Weighted Anderson clusters for a spin-(5/2, ½, ½, ½) Heisenberg branched chain with four sites and two pendant spins per cell

Each cell n ∈ ℤ has spins aₙ, bₙ, cₙ and dₙ of lengths 5/2, ½, ½ and ½ (ħ = 1), and

H = Σₙ [aₙ·bₙ + aₙ·aₙ₊₁ + bₙ·cₙ + bₙ·dₙ].

Bound the ground-state energy per cell, e, by sharing each coupling among its copies in a finite cluster, equally and then optimally.

Gaps and percentage ranges come from the printed, rounded bounds, and the ranges are rounded outwards (lower ends down, upper ends up).

If the translates of K add up to H, then e is at least K's lowest level. All bounds are verified and rounded outwards. On the consecutive sites a₁, b₁, c₁, d₁, a₂ (written a₁…a₂), equal shares give

K = a₁·b₁ + a₁·a₂ + b₁·c₁ + b₁·d₁.

The lowest sectors of K begin at −10.603 for total spin ½ (6 multiplets), −10.006 for 3/2 (8), −8.421 for 5/2 (8) and −5.829 for 7/2 (8). So e ≥ −10.603.

On a₁…b₂, equal shares give

K = (1/2) (a₁·b₁ + a₂·b₂) + a₁·a₂ + b₁·c₁ + b₁·d₁.

The lowest sectors of K begin at −10.158 for total spin 0 (6 multiplets), −10.54203 for 1 (14), −9.423 for 2 (16) and −7.642 for 3 (16). So e ≥ −10.543.

The lowest multiplet has ⟨a₁·b₁⟩ = −1.10 and ⟨a₂·b₂⟩ = −1.54. To first order, moving part of a positive coupling to a copy with a higher mean raises the level. Optimizing and rounding gives

K = 0.75 a₁·b₁ + 0.25 a₂·b₂ + a₁·a₂ + b₁·c₁ + b₁·d₁.

The lowest sectors of K begin at −10.178 for total spin 0, −10.485 for 1, −9.612 for 2 and −7.944 for 3. So e ≥ −10.485.

Matrix-product states of bond dimension χ give e ≤ −8.795 (χ = 2), −9.058 (χ = 4), −9.140 (χ = 8), −9.158 (χ = 16), −9.162 (χ = 32) and −9.163 (χ = 48). For 10 of the 15 clusters tried, picked by their results, the table has the lower bound with equal shares, that level's total spin, and the bound with optimized shares. A gap is the distance to −9.163 as a fraction of |e| ≈ 9.163.

cluster | spins | states | equal shares | total spin | gap | optimized | gap | time
a₁…a₂ | 5 | 288 | −10.603 | ½ | 16% | −10.603 | 16% | 0.01 s
a₁…b₂ | 6 | 576 | −10.543 | 1 | 15% | −10.485 | 14% | 0.03 s
d₁…b₃ | 7 | 1152 | −10.543 | degenerate | 15% | −10.485 | 14% | 0.04 s
a₁…d₂ | 8 | 2304 | −10.485 | 0 | 14% | −10.485 | 14% | 0.02 s
b₁…a₃ | 8 | 2304 | −10.767 | degenerate | 18% | −10.603 | 16% | 0.05 s
c₁…b₃ | 8 | 2304 | −10.543 | degenerate | 15% | −10.485 | 14% | 0.04 s
d₁…c₃ | 8 | 2304 | −10.581 | degenerate | 15% | −10.485 | 14% | 0.07 s
a₁…a₃ | 9 | 13824 | −9.545 | 5/2 | 4.2% | −9.530 | 4.0% | 0.2 s
d₁…a₄ | 10 | 27648 | −9.545 | degenerate | 4.2% | −9.530 | 4.0% | 1 s
b₁…d₃ | 11 | 18432 | −10.580 | ½ | 15% | −10.485 | 14% | 1 s

So −9.530 ≤ e ≤ −9.163. The lower bound comes from the row a₁…a₃, whose shares are listed below.

On a₁…a₃, the rounded shares below, listed from left to right, prove e ≥ −9.530. At the optimum, some state of the lowest level gives all copies of a term one mean. The means are uncertified.

term | copies' means at equal shares | new shares | common mean at the optimum | trial state
aₙ·bₙ | −1.52, −1.31 | 0.4, 0.6 | −1.400 | −1.371
aₙ·aₙ₊₁ | −7.33, −7.47 | 0.52, 0.48 | −7.380 | −7.048
bₙ·cₙ | −0.33, −0.40 | 0.55, 0.45 | −0.374 | −0.372
bₙ·dₙ | −0.33, −0.40 | 0.55, 0.45 | −0.374 | −0.372

The classical energy is −8, so fluctuations deepen it by 14.5 to 19.2%. Linear spin-wave theory gives −9.1182, above [−9.530, −9.163].

With coupling J on bₙ·dₙ, the cluster a₁…b₂ has these rounded best shares. The upper bounds use χ ≤ 16.

J | equal-share bound | shares of aₙ·bₙ | e ≥ | e ≤
0.25 | −10.318 | 0.75, 0.25 | −10.280 | −8.927
0.5 | −10.371 | 0.75, 0.25 | −10.328 | −8.993
1.5 | −10.784 | 0.75, 0.25 | −10.705 | −9.361
2 | −11.070 | 0.75, 0.25 | −10.968 | −9.598